Entropy of a five-state model with exclusions on the square lattice

Each site of the infinite square lattice is in one of the states a, b, c, d, e. Nearest neighbours may not form the pairs ae, be, ce or dd, in either order. All allowed configurations have weight 1. Bound κ = lim Z^(1/N), where Z sums these weights on a rectangle of N sites with free boundaries. The entropy per site is ln κ.

Bounds are rounded outwards (lower ones down, upper ones up), and the gaps between them come from the printed numbers.

Let λₙ and μₙ be the growth factors of Z per row on an open strip and on a cylinder, with rows of n sites. Building Z column by column instead uses a matrix S that is symmetric, because the weights are mirror symmetric. Rayleigh's principle for S, with half of a strip as trial vector, gives κ^(n−m) ≥ λₙ/λₘ for odd m < n, and tr Sⁿ gives κⁿ ≤ μₙ for even n (Calkin–Wilf).

Each growth factor is the top eigenvalue of a transfer matrix T. Rows equivalent under spatial symmetry, exchanging b with c or exchanging a with b form one class, as do those joined by a slash, which continue alike. Entry (i, j) sums the weights of all rows of class j that can follow one of class i. Rows that are forbidden, or that nothing can follow, are left out.

Strip of 1, on a, d, e: T = [3 1 0; 3 0 1; 0 1 1] has the characteristic factor x³ − 4x² − x + 6, so λ₁ ≈ 3.8558.
Strip of 2, on aa/ab, ad, de, ee: T = [9 6 0 0; 9 3 1 0; 0 3 1 1; 0 0 2 1] has the characteristic factor x³ − 14x² − 7x + 96, so λ₂ ≈ 14.011. Closing it changes nothing, so μ₂ = λ₂.
Strip of 3, on aaa/aab/aba/abc, aad/abd, ada/adb, ade, dad, ded, dee, ede, eee: T = [27 18 9 0 3 0 0 0 0; 27 9 9 3 0 0 0 0 0; 27 18 0 0 3 1 0 0 0; 0 9 0 0 3 1 1 0 0; 27 0 9 6 0 0 0 1 0; 0 0 9 6 0 0 0 1 1; 0 0 0 3 0 0 1 1 1; 0 0 0 0 3 1 2 0 1; 0 0 0 0 0 1 2 1 1], so λ₃ ≈ 51.651.
Cylinder of 3, on aaa/aab/abc, aad/abd, dee, eee: T = [27 27 0 0; 27 18 0 0; 0 0 2 1; 0 0 3 1] has the characteristic factor x² − 45x − 243, so μ₃ = (45 + 9√37)/2 ≈ 49.872.
Strip of 4, on aaaa/aaab/aaba/aabb/aabc/abab/abac/abba/abbc/abca, aaad/aabd/abad/abbd/abcd, aada/aadb/abda/abdb/abdc, aade/abde, adad/adbd, aded, adee, daad/dabd, dade, dede, deed, deee, edee, eeee: T = [81 54 54 0 18 0 0 9 0 0 0 0 0 0; 81 27 54 9 9 0 0 0 3 0 0 0 0 0; 81 54 27 0 9 3 0 9 0 0 0 0 0 0; 0 27 0 0 9 3 3 9 0 0 0 0 0 0; 81 27 27 9 9 3 0 0 3 1 0 0 0 0; 0 0 27 9 9 3 0 0 3 1 0 1 0 0; 0 0 0 9 0 0 0 0 3 1 1 1 0 0; 81 0 54 18 0 0 0 0 0 0 0 0 0 0; 0 27 0 0 9 3 3 0 3 1 0 0 1 0; 0 0 0 0 9 3 3 0 3 1 0 1 1 1; 0 0 0 0 0 0 6 0 0 0 0 0 2 1; 0 0 0 0 0 3 3 0 0 1 0 1 2 1; 0 0 0 0 0 0 0 0 3 1 1 2 1 1; 0 0 0 0 0 0 0 0 0 2 1 2 2 1], so λ₄ ≈ 190.49.
Cylinder of 4, on aaaa/aaab/aabb/aabc/abab/abac, aaad/aabd/abad/abcd, adad/adbd, aded, dede, deee, eeee: T = [81 108 18 0 0 0 0; 81 81 9 3 0 0 0; 81 54 9 6 1 0 0; 0 27 9 6 1 1 0; 0 0 9 6 1 2 1; 0 0 0 3 1 3 1; 0 0 0 0 2 4 1], so μ₄ ≈ 185.23.

Each eigenvalue lies between a Rayleigh quotient and the largest ratio (Tv)ᵢ/vᵢ of a positive vector (Collatz–Wielandt), and what follows uses those enclosures unrounded, or the exact values. The table takes the best m, and gives the least gap so far in ln κ over the entropy, Δ ≈ 1.31 per site. The times at n = 3 and 5 include finding μₙ.
n | m | κ ≥ | κ ≤ | gap/Δ | time
2 | 1 | 3.6336 | 3.7431 | 2.3% | <0.01 s
3 | 1 | 3.6600 | – | 1.7% | 0.01 s
4 | 3 | 3.6879 | 3.6892 | 0.027% | 0.02 s
5 | 3 | 3.6880 | – | 0.025% | 0.09 s
6 | 5 | 3.688079 | 3.688113 | 0.00070% | 0.7 s
7 | 5 | 3.688079 | – | 0.00070% | 0.6 s
8 | 7 | 3.6880796 | 3.6880809 | 2.7×10⁻⁵% | 18 s

Parity matters here: μ₃^(1/3) = 3.6809 is below κ.

Altogether 1.30510588 ≤ ln κ ≤ 1.30510625. With activities exp(∓0.002) for state d, μ₈ gives κ ≤ 3.6870263 and κ ≤ 3.6891369. By convexity, with κ ≥ 3.6880796, its share ρ of the sites obeys 0.14281 ≤ ρ ≤ 0.14332.